Moment hierarchy for the transverse-field Ising ferromagnet on the rectangular lattice, J = (−0.5, −1), h = 1.5

Spins 1/2 with Pauli matrices X, Y, Z sit on the infinite rectangular lattice (a square lattice of coupled chains). Its 2D cell has one site (A), and A(1,0) is A shifted by (1,0) cells. Each cell's two bonds form two symmetry classes:
class 1, J₁ = −0.5: A–A(1,0) (making chains)
class 2, J₂ = −1: A–A(0,1) (making chains)
H = Σ J ZᵢZⱼ − h Σ Xᵢ counts each bond once, with h = 1.5. Bound the ground-state energy per site, e.

Bounds and proved ranges are rounded outwards (lower ends down, upper ends up), and a tiny safety margin can shift even round values. Gaps and percentages come from the printed numbers.

Let z₁, z₂ be the means of ⟨ZZ⟩ over each class and x that of ⟨X⟩ over the sites. Then e = −0.5 z₁ − z₂ − 1.5 x. A site's X term anticommutes with its half of its bonds, of norm 1.5. Their squares add, so e ≥ −√(1.5² + 1.5²) ≥ −2.1214.

Any state bounds e from above. These repeat a unit along the given cell vectors, perhaps with commuting or disjoint gates on top, so that interval arithmetic can evaluate them on the infinite lattice.
optimized unit | repeated by | e ≤
one unentangled spin | (1,0) (0,1) | −1.875 + 10⁻⁶
one spin with 2 commuting gates exp(−iθSᶻSᶻ), one a bond, in local axes | (1,0) (0,1) | −1.8843
one 15-site cluster | (3,3) (2,−3) | −1.8825
one 15-site cluster joined by three 4-site and one 3-site gate | (3,2) (3,−3) | −1.8850

The matrix ⟨P†Q⟩ over any list of operators is positive semidefinite in every state. A ground state averaged over symmetries keeps its energy, so entries can be equated under translations and 4 point operations, and many vanish or coincide by spin symmetries and time reversal. Optimizing over the remaining entries, or moments, is a semidefinite program, whose dual certificate is verified in interval arithmetic. The list is centred on A, with 1 included, and reach is the sum of an operator's sites' distances from the centre, in bonds. For example, with A, A(1,0), A(0,1), A(−1,0) as sites 0 to 3, the matrix's real part includes
P \ Q | Z₀ | Z₁ | Z₂ | Z₃ | iY₀
Z₀ | 1 | z₁ | z₂ | z₁ | x
Z₁ | z₁ | 1 | ⟨Z₁Z₂⟩ | ⟨Z₁Z₃⟩ | 0
Z₂ | z₂ | ⟨Z₁Z₂⟩ | 1 | ⟨Z₁Z₂⟩ | 0
Z₃ | z₁ | ⟨Z₁Z₃⟩ | ⟨Z₁Z₂⟩ | 1 | 0
iY₀ | x | 0 | 0 | 0 | 1

rung | operators added (how many) | moments | e ≥ | relative gap to −1.8850 | uncertified z₁, z₂, x | seconds
1 | X, Y, Z to reach 1 (15); H's own bond strings to reach 1 (4) | 20 | −1.9629 | 4.1% | 0.69, 0.72, 0.60 | <0.1
2 | X, Y, Z to reach 3 (75); H's own bond strings to reach 3 (16) | 128 | −1.9169 | 1.7% | 0.70, 0.73, 0.56 | <0.1
3 | other Pauli strings on bonds to reach 1 (32) | 245 | −1.8971 | 0.64% | 0.71, 0.72, 0.55 | 0.1
4 | products of spins two steps apart to reach 2 (126) | 730 | −1.8917 | 0.36% | 0.71, 0.72, 0.54 | 0.7
5 | three-spin products to reach 2 (162) | 1182 | −1.8898 | 0.25% | 0.71, 0.72, 0.54 | 3
6 | X, Y, Z to reach 5 (183); H's own bond strings to reach 7 (64); other Pauli strings on bonds to reach 3 (128); three-spin products to reach 3 (486) | 5949 | −1.8867 | 0.090% | 0.71, 0.73, 0.53 | 100
Three-spin products live on connected triples.

Starting from rung 5's −1.8898, each group of operators is either dropped or extended by one shell, and the extensions' gains were used to choose rung 6:
operators | e ≥ if dropped | next reach (how many) | moments | e ≥ if extended
X, Y, Z | −1.8916 | 4 (123) | 1989 | −1.8888
H's own bond strings | −1.8900 | 5 (36) | 1553 | −1.8897
other Pauli strings on bonds | −1.8903 | 3 (128) | 1890 | −1.8886
products of spins two steps apart | −1.8918 | not run | – | –
three-spin products | −1.8917 | 3 (486) | 2805 | −1.8878
Of the extensions that were run, that of three-spin products gains most, 0.002 or 42% of that rung's gap. Adding other Pauli strings on bonds gained 0.0198 at first, but only 0.0005 of that is lost by dropping them now.

Rung 6 raises the −2.1214 found by hand to −1.8867, with a separate certificate that isn't printed. So −1.8867 ≤ e ≤ −1.8850. Quantum Monte Carlo on 900 sites at temperature 1/10 gives an uncertified −1.8852 ± 0.0004. Minimizing and maximizing a mean under rung 5 and e ≤ −1.8850 bounds it too.
symmetry-averaged mean | rung 6, uncertified | best trial state | proved range
z₁ | 0.715 | 0.720 | 0.633 to 0.774
z₂ | 0.729 | 0.733 | 0.658 to 0.782
x | 0.533 | 0.528 | 0.478 to 0.605
ZZ on A–A(1,1) (2 steps) | 0.707 | not run | 0.621 to 0.769
ZZ on A–A(2,0) (2 steps) | 0.704 | not run | 0.611 to 0.769
ZZ on A–A(2,1) (3 steps) | 0.703 | not run | 0.610 to 0.769
ZZ on A–A(1,2) (3 steps) | 0.704 | not run | not run
ZZ on A–A(2,2) (4 steps) | 0.704 | not run | not run

At other values of h, rung 5 and a state with commuting gates, its repeating unit and angles chosen afresh for each row, give these bounds, beside the rung's uncertified means:
h | e ≥ | e ≤ | relative gap | z₁ | z₂ | x | ZZ on A–A(1,1)
0 | −1.5001 | −1.4999 | 0.013% | 1.00 | 1.00 | 0.00 | 1.00
0.5 | −1.5419 | −1.5417 | 0.013% | 0.97 | 0.97 | 0.17 | 0.97
1 | −1.6694 | −1.6685 | 0.054% | 0.88 | 0.88 | 0.34 | 0.88
2 | −2.2145 | −2.1965 | 0.82% | 0.43 | 0.48 | 0.76 | 0.40
2.5 | −2.6402 | −2.6185 | 0.83% | 0.18 | 0.26 | 0.92 | 0.13
3.5 | −3.5930 | −3.5867 | 0.18% | 0.09 | 0.15 | 0.97 | 0.04